The first gap of a non-separable three-dimensional optical lattice, without searching the zone

An atom in the infinite continuum has H = −(∂x² + ∂y² + 0.75∂z²) + V, of period 2π in each coordinate, with

V = −1.5 C₁ − 1.5 C₂ − 1.5 C₃ − C₄ − 0.5 C₅
C₁ = cos x
C₂ = cos y
C₃ = cos z
C₄ = cos x cos y
C₅ = cos x cos z

All quantities are dimensionless, and Eₙ(k) is the nth Bloch level. Bound Δ = min E₂(k) − max E₁(k).

Bounds are rounded outwards (lower ones down, upper ones up). Percentages and bounds on Δ come from the printed numbers.

First compare with separable potentials. For factors in [−1, 1], a product falls short of 1 by at most the sum of their shortfalls, and is at most the mean of their squares. Both bounds are exact at the origin:

−1 + cos x + cos y ≤ C₄ ≤ 1/2 + (1/4) cos 2x + (1/4) cos 2y
−1 + cos x + cos z ≤ C₅ ≤ 1/2 + (1/4) cos 2x + (1/4) cos 2z
V ≥ V₋ = −0.75 − 1.5 cos x − 0.375 cos 2x − 1.5 cos y − 0.25 cos 2y − 1.5 cos z − 0.125 cos 2z
V ≤ V₊ = 1.5 − 3 cos x − 2.5 cos y − 2 cos z

Their bands are sums of one-dimensional bands, whose edges are periodic or antiperiodic levels. Leaving out the constants:

axis | V₋: band 1 starts above | V₋: band 2 starts above | V₊: band 1 ends below
x | −0.822 | 0.745 | −1.840
y | −0.781 | 0.709 | −1.447
z | −0.845 | 0.479 | −1.183

So E₁ ≤ 1.5 − 1.84 − 1.447 − 1.183 = −2.97 and, exciting along z, E₂ ≥ −0.75 − 0.822 − 0.781 + 0.479 = −1.874. That proves Δ ≥ 1.096.

Next put walls at x, y, z = ±π. Every Bloch state is allowed by free (Neumann) walls, and every state within hard (Dirichlet) walls obeys any Bloch condition. So at all k, E₂ is at least the second free level N₂, and E₁ at most the first hard level D₁. The box's states separate by parity. Term by term, V ≥ v = −(1.5×1 + 1.5×1 + 1.5×1 + 1×1 + 0.5×1) = −6.

The factor cosⁿ(x/2) vanishes on the walls, and has ⟨−∂x²⟩ = n²/(8n − 4) and ⟨cos hx⟩ = n!²/[(n − h)!(n + h)!]. The product with n = 4, 3 and 4 has kinetic energy 4/7 + 9/20 + 3/7, and ⟨C₁⟩ = 4/5, ⟨C₂⟩ = 3/4, ⟨C₃⟩ = 4/5, ⟨C₄⟩ = 3/5 and ⟨C₅⟩ = 16/25. So D₁ ≤ −2.995, which with the bound from V₋ gives Δ ≥ 1.121.

N₂ is the least of the second all-even free level and the other parities' lowest ones.

In large bases of sines and cosines, Ritz's method and a Schur complement, with V ≥ −6 on the omitted functions, give:

walls | first function | its energy | lowest level | second level
free | 1 | 0 | [−3.052, −3.051] | [−0.562, −0.561]
free | sin(z/2) | 0.9375 | [−1.61016, −1.61015] | –
free | sin(y/2) | 1 | [−1.260, −1.259] | –
free | sin(x/2) | 1 | [−1.080, −1.079] | –
free | sin(y/2) sin(z/2) | 1.9375 | [0.172, 0.173] | –
free | sin(x/2) sin(z/2) | 1.8125 | [0.230, 0.231] | –
free | sin(x/2) sin(y/2) | 1.75 | [0.394, 0.395] | –
free | sin(x/2) sin(y/2) sin(z/2) | 2.5625 | [1.655, 1.656] | –
hard | cos(x/2) cos(y/2) cos(z/2) | −1.9375 | [−3.04369, −3.04368] | –

So N₂ ≥ −1.61016, from the sin(z/2) level, D₁ ≤ −3.04368, and Δ ≥ 1.43352. Conversely, E₂ ≤ −1.61015 at k = (0, 0, 1/2) and E₁ ≥ −3.04369 at (1/2, 1/2, 1/2), so Δ ≤ 1.43354. Reflected in the walls, a box's states are Bloch states, and here the walls lose nothing within the precision. Smaller bases, with at least one function for each level, fall short of that upper bound on Δ as follows.

kinetic energy up to | free functions | N₂ ≥ | D₁ ≤ | Δ ≥ | relative shortfall | time
1 | 13 | −5.18 | −1.93 | −3.25 | 327% | 32 ms
2.5 | 36 | −3.99 | −2.22 | −1.77 | 223% | 89 ms
5 | 88 | −2.19 | −2.97 | 0.78 | 46% | 36 ms
10 | 213 | −1.6143 | −3.0408 | 1.4265 | 0.49% | 42 ms
20 | 548 | −1.61017 | −3.04367 | 1.43350 | 0.0028% | 78 ms

Moving one pair of walls to 0 and 2π gives N₂ ≥ −3.05 and D₁ ≤ −1.067 for x; N₂ ≥ −3.048 and D₁ ≤ −1.251 for y; N₂ ≥ −3.05 and D₁ ≤ −1.603 for z. Each of these fails to separate the bands.